Two-photon Rabi model with a Kerr term: can a converged truncation be trusted?

A doublet (σz = ±1, σ₊ = σ₋† = |↑⟩⟨↓|) couples to an untruncated oscillator a. In units of a's quantum,
H = a†a + 10σz + 0.0005a†²a² + 0.52(a² + a†²)(σ₊ + σ₋).
Among the states that H connects to |0,↓⟩ (no quanta), the lowest level seems to settle when a few are kept. Is that plateau the sector's ground energy?

Bounds are rounded outwards (lower ones down, upper ones up). Gaps and percentages come from the printed numbers, and the percentage for the plateau is rounded up.

a²σ₊ annihilates |0,↓⟩, and a†²σ₊ and a†²σ₋ alternately generate |0,↓⟩, |2,↑⟩, |4,↓⟩, |6,↑⟩, |8,↓⟩, …. In this chain d(n) = ⟨n|H|n⟩ and β(n) = ⟨n−1|H|n⟩², counting sites from 0.
|4j,↓⟩: d(2j) = 4j − 10 + 0.0005(4j)(4j−1) = 0.008j² + 3.998j − 10, β(2j) = 0.2704(4j)(4j−1).
|4j+2,↑⟩: d(2j+1) = (4j+2) + 10 + 0.0005(4j+2)(4j+1) = 0.008j² + 4.006j + 12.001, β(2j+1) = 0.2704(4j+2)(4j+1).
Thus d = −10, 12.001, −5.994, 16.015, −1.972, 20.045, 2.066, 24.091, … and β = 0, 0.5408, 3.2448, 8.112, 15.1424, 24.336, 35.6928, 49.2128, ….

Cut after sites 1, 2, 3, 4, 6 and 8, the chain gives the upper bounds −10.02455329, −10.02548344, −10.02556452, −10.02557142, −10.02557237 and −10.02557239.

Further along, a flat wave of alternating sign has about this energy:
n | (d(n) + d(n+1))/2 | β(n+1) | β(n+2) | mean d minus both √β
2 | 5.0105 | 8.112 | 15.1424 | −1.73
4 | 9.0365 | 24.336 | 35.6928 | −1.87
10 | 21.2105 | 124.9248 | 149.2608 | −2.18
20 | 41.8205 | 465.6288 | 511.5968 | −2.38
40 | 84.2405 | 1795.9968 | 1885.2288 | −1.56
100 | 221.1005 | 10978.7808 | 11197.8048 | 10.5
200 | 481.2005 | 43589.0208 | 44024.3648 | 62.6
400 | 1121.4005 | 173705.5008 | 174573.4848 | 287

For any weight q > 0, a link can lower the energy by at most qψ(n)² + (β/q)ψ(n−1)², by a completed square. So H ≥ diag R, with R(n) = d(n) − q(n) − β(n+1)/q(n+1) and q(0) = 0. The weights q(2j) = 0.5(4j) and q(2j+1) = 0.64(4j+2) give
R(2j) = 0.008j² + 3.998j − 10 − 0.5(4j) − 0.4225(4j+1) = 0.008j² + 0.308j − 10.4225,
R(2j+1) = 0.008j² + 4.006j + 12.001 − 0.64(4j+2) − 0.5408(4j+3) = 0.008j² − 0.7172j + 9.0986.
So the lowest energy is E ≥ R(0) = −10.4225.

Now keep up to 6 sites exact. For the tail, q(2j) = 0.52(4j) and q(2j+1) = 0.64(4j+2) give
R(2j) = 0.008j² + 3.998j − 10 − 0.52(4j) − 0.4225(4j+1) = 0.008j² + 0.228j − 10.4225,
R(2j+1) = 0.008j² + 4.006j + 12.001 − 0.64(4j+2) − 0.52(4j+3) = 0.008j² − 0.634j + 9.161.
Beyond site 5, R(n) ≥ R(6) = −9.6665 ≥ x = −10.02559, so there the pivots of H − x, eliminated inwards by p(n) = d(n) − x − β(n+1)/p(n+1), are at least q(n). From q(6) = 6.24, rounding down:
p(5): 30.07059 − 35.6928/6.24 → 24.35059
p(4): 8.05359 − 24.336/24.35059 → 7.05418
p(3): 26.04059 − 15.1424/7.05418 → 23.894
p(2): 4.03159 − 8.112/23.894 → 3.69209
p(1): 22.02659 − 3.2448/3.69209 → 21.14773
p(0): 0.02559 − 0.5408/21.14773 → 0.00001
All are positive, so E ≥ −10.02559. Each row below is a separate certificate, whose pivots keep more digits than the worked ones. With S = d(0) − E ≈ 0.0256:
last site kept | lower (pivots) | upper (chain cut there) | gap/S | time
1 | −10.19 (tail) | −10.02 | 6.6 | 4 ms
2 | −10.0266 | −10.0254 | 0.047 | 4 ms
3 | −10.025580 | −10.025564 | 6.3e-4 | 5 ms
4 | −10.0255787 | −10.0255714 | 2.9e-4 | 4 ms
5 | −10.02557251 | −10.02557227 | 9.4e-6 | 5 ms
(tail): set by the least R further out.

So the plateau is the lowest level, to within 0.0005% of S. The last trial state peaks on site 0, |0,↓⟩, with ⟨a†a⟩ ≈ 0.00360 and ⟨σz⟩ ≈ −0.998 (uncertified). The first bound is short by 1550% of S.